An image state outside a dielectric in a pressing field

The image charge is 0.5, and its plane lies β = 0.5 behind the wall, so v = 0.125/(z + 0.5). In atomic units H = −½ d²/dz² + V on the continuum z > 0, with a hard wall at 0 and V = −v + 0.0005z. Enclose E, the lowest level.

Bounds are rounded outwards (lower ones down, upper ones up), and coefficients so as to lower each tangent and raise the parabola; even an exact value may get a small safety margin. Gaps and percentages come from the printed numbers.

Near 0, v ≈ 0.25 − 0.5z, and far out v ≈ 0.125/z − 0.0625/z². Since V ≥ −0.125/z, the Coulomb level with no nodes, n = 1, gives E ≥ −0.125²/(2·1²) = −1/128. V is convex in 1/z, so it lies above its tangent at z = 7.4, 0.00639 − 0.1371/z. Hence E ≥ 0.00639 − 0.1371²/(2·1²) ≥ −0.00301. V is concave in z², so it lies below the parabola −0.01179 + 0.00005417z² that touches at z = 12. Its frequency is ω = √0.00010834, so E ≤ −0.01179 + 1.5ω ≤ 0.00383.

The positive function ψ = z (z + 21)^(3.36) exp(−0.249z) has
  Hψ/ψ = V − 0.0310005 + 0.089/z + 0.99664/(z + 21) − 3.9648/(z + 21)².
Interval arithmetic shows that this exceeds −0.0011 everywhere, so by Barta's theorem E does too.
Some values, each from the unrounded v:
z | z·v | V | tangent | parabola | Hψ/ψ
0.3 | 0.0469 | −0.156 | −0.451 | −0.0118 | 0.148
1 | 0.0833 | −0.0828 | −0.131 | −0.0117 | 0.0123
3 | 0.107 | −0.0342 | −0.0393 | −0.0113 | −9.05e-4
5 | 0.114 | −0.0202 | −0.0210 | −0.0104 | −9.61e-4
8 | 0.118 | −0.0107 | −0.0107 | −0.00832 | −9.29e-4
10 | 0.119 | −0.00690 | −0.00732 | −0.00637 | −9.81e-4
20 | 0.122 | 0.00390 | −4.65e-4 | 0.00988 | −6.98e-4
30 | 0.123 | 0.0109 | 0.00182 | 0.0370 | 8.85e-4
50 | 0.124 | 0.0225 | 0.00365 | 0.124 | 0.00655

Temple's E ≥ ⟨H⟩ − variance/(ρ − ⟨H⟩) needs a floor ρ under all but one level. The tangent at z = 16, with n = 2, gives 0.01577 − 0.2456²/(2·2²) ≥ 0.00823. That is used as ρ. The trial φ = z (1 + 0.21z)exp(−0.21z) has Hφ = z (0.06615 − 0.0046305z)exp(−0.21z) + Vφ, so ⟨H⟩ ≈ 0.009450 − 0.015298 + 0.005102 = −0.000746, the first term being kinetic, with variance 8.56e-6. Subtracting 8.56e-6/0.00898 gives E ≥ −0.00170.

Lehmann's and Ritz's bounds from z (1 + αz)exp(−αz), with a geometric sequence of α chosen afresh in each row. The moments (uncertified) are Ritz's, and the variance is that of the mixture with the highest Temple bound. Gaps are relative to the last ⟨v⟩.
functions | first α | ratio | ⟨z⟩ | ⟨v⟩ | variance | lower | upper | gap/⟨v⟩ | seconds, given the α
1 | 0.21 | – | 10.2 | 0.0153 | 8.6e-6 | −0.00170 | −0.00074 | 0.062 | 0.006
2 | 0.2 | 3 | 10.5 | 0.0152 | 8.4e-7 | −0.000854 | −0.000759 | 0.0061 | 0.008
3 | 0.2 | 3 | 10.5 | 0.0152 | 2.4e-7 | −0.000786 | −0.000759 | 0.0017 | 0.009
5 | 0.1 | 2 | 10.2 | 0.0154 | 8.7e-8 | −0.0007832 | −0.0007742 | 5.8e-4 | 0.01
8 | 0.09 | 1.5 | 10.2 | 0.0155 | 8.9e-9 | −0.00077676 | −0.00077578 | 6.3e-5 | 0.02
12 | 0.1 | 1.3 | 10.2 | 0.0155 | 5.7e-10 | −0.000775879 | −0.000775816 | 4.1e-6 | 0.1
17 | 0.1 | 1.3 | 10.2 | 0.0155 | 2.3e-12 | −0.00077581655 | −0.00077581629 | 1.7e-8 | 0.04

So −0.00077581655 ≤ E ≤ −0.00077581629. Half of the variance comes from z < 0.95 with one function, and from z < 32 with 17. Relative to ⟨v⟩, the earlier lower bounds fall short of the best upper one by 45% (Coulomb), 14% (tangent) and 2.1% (Barta).

Varying the pressing field:
the pressing field | tangent | parabola | lower | upper
0.000175 | −0.00552 | −0.00043 | −0.004319 | −0.004318
0.00035 | −0.00413 | 0.00196 | −0.002348 | −0.002347
0.0005 | −0.00301 | 0.00383 | −0.000776 | −0.000775
0.0007 | −0.00158 | 0.00614 | 0.001199 | 0.001200
0.0014 | 0.003 | 0.01328 | 0.007422 | 0.007423